Bound states of a waveguide junction with three leads

↑ · A · · · B →
C D E F G H I ·
J · K · · ↓ · ·
L · · · · · · ·

The lettered columns are 1, 3, 1, 2, 3, 3 and 1 wide, and the rows, from the top, 2, 1, 1 and 3 high. Each arrow continues its row or column to infinity. With hard walls, bound the eigenvalues λₙ of −∇² below the continuum.

Bounds are rounded outwards (lower ones down, upper ones up).

The leads are 1, 2 and 3 wide, so the continuum's edge is π²/9 = 1.096623. Cutting off the leads and separating these pieces, with Neumann conditions on all sides that aren't entirely wall, can only lower any level that lies below the edge:

piece | size | hard on | levels/π²
AEK | 1×4 | bottom, top | 0 + (1/4)² = 1/16; too high: 0 + (1/2)² = 1/4
B | 1×2 | left, top | too high: (1/2)² + (1/4)² = 5/16
CJL | 1×5 | left, bottom | too high: (1/2)² + (1/10)² = 13/50
D | 3×1 | bottom, top | too high: 0 + 1 = 1
FGH | 8×1 | top | too high: 0 + (1/2)² = 1/4
I | 1×1 | right, bottom | too high: (1/2)² + (1/2)² = 1/2

With one value below 1/9, at most one level lies there. Hard walls around CDEFGHI give 197/196, too high to show binding.

Hersch's method gives each shared border its own number p, and adds p∫ψ² over that border to the energy on one side and −p∫ψ² on the other, which changes nothing in total. Each rectangle then separates into intervals with these Robin coefficients at their ends (∞ at walls, 0 at leads), and the lettered part's energy is at least the lowest rectangle's level. The table gives each interval's two coefficients and its ground state, with rounded constants and coordinates measured within the rectangle, and adds up the exact levels, each rounded down.

cell | x ends: ground state | y ends: ground state | level ≥
A | (∞, ∞): sin(πx) | (−2.6, ∞): sinh(2.60(2−y)) | 9.869 − 6.760 = 3.109
B | (∞, 0): sin(πx/2) | (−0.1, ∞): sin(0.716(2−y)) | 2.467 + 0.512 = 2.979
C | (∞, −0.3): sin(1.35x) | (2.6, 0): cos(1.15(1−y)) | 1.829 + 1.330 = 3.159
D | (0.3, −2.6): cosh(2.60x + 0.12) | (∞, ∞): sin(πy) | −6.761 + 9.869 = 3.108
E | (2.6, −0.9): sinh(0.642x + 0.25) | (2.6, 2.6): cos(1.89y − 0.94) | −0.413 + 3.558 = 3.145
F | (0.9, −2.6): cosh(2.60x + 0.36) | (∞, ∞): sin(πy) | −6.761 + 9.869 = 3.108
G | (2.6, −2.6): exp(2.6x) | (∞, ∞): sin(πy) | −6.760 + 9.869 = 3.109
H | (2.6, 0.8): sin(0.715x + 0.27) | (0, ∞): cos(πy/2) | 0.510 + 2.467 = 2.977
I | (−0.8, ∞): sin(0.759(1−x)) | (∞, 0.1): sin(1.63y) | 0.576 + 2.663 = 3.239
J | (∞, ∞): sin(πx) | (2.6, −2.6): exp(2.6y) | 9.869 − 6.760 = 3.109
K | (∞, ∞): sin(πx) | (∞, −2.6): sinh(2.57y) | 9.869 − 6.604 = 3.265
L | (∞, ∞): sin(πx) | (∞, −2.6): sinh(2.60y) | 9.869 − 6.760 = 3.109

The lowest is 2.977, which clears the edge.

Cut each lead off. A hard wall at the cut raises the levels. A Robin wall with the coefficient κ = √(t − ε), where t is that lead's threshold, can only lower any level that lies below the energy ε. With ε at the edge, finite elements (Lehmann–Goerisch from below, Ritz from above) bracket the count:

lead kept, in widths | Robin levels ≥ | hard levels ≤ | count | time
0 | 3.271 | 6.541 | 0 | 0.5 s
1/2 | 1.470 | 2.604 | 0 | 0.3 s
3/2 | 1.176 | 1.415 | 0 | 0.3 s

So no level lies below the edge.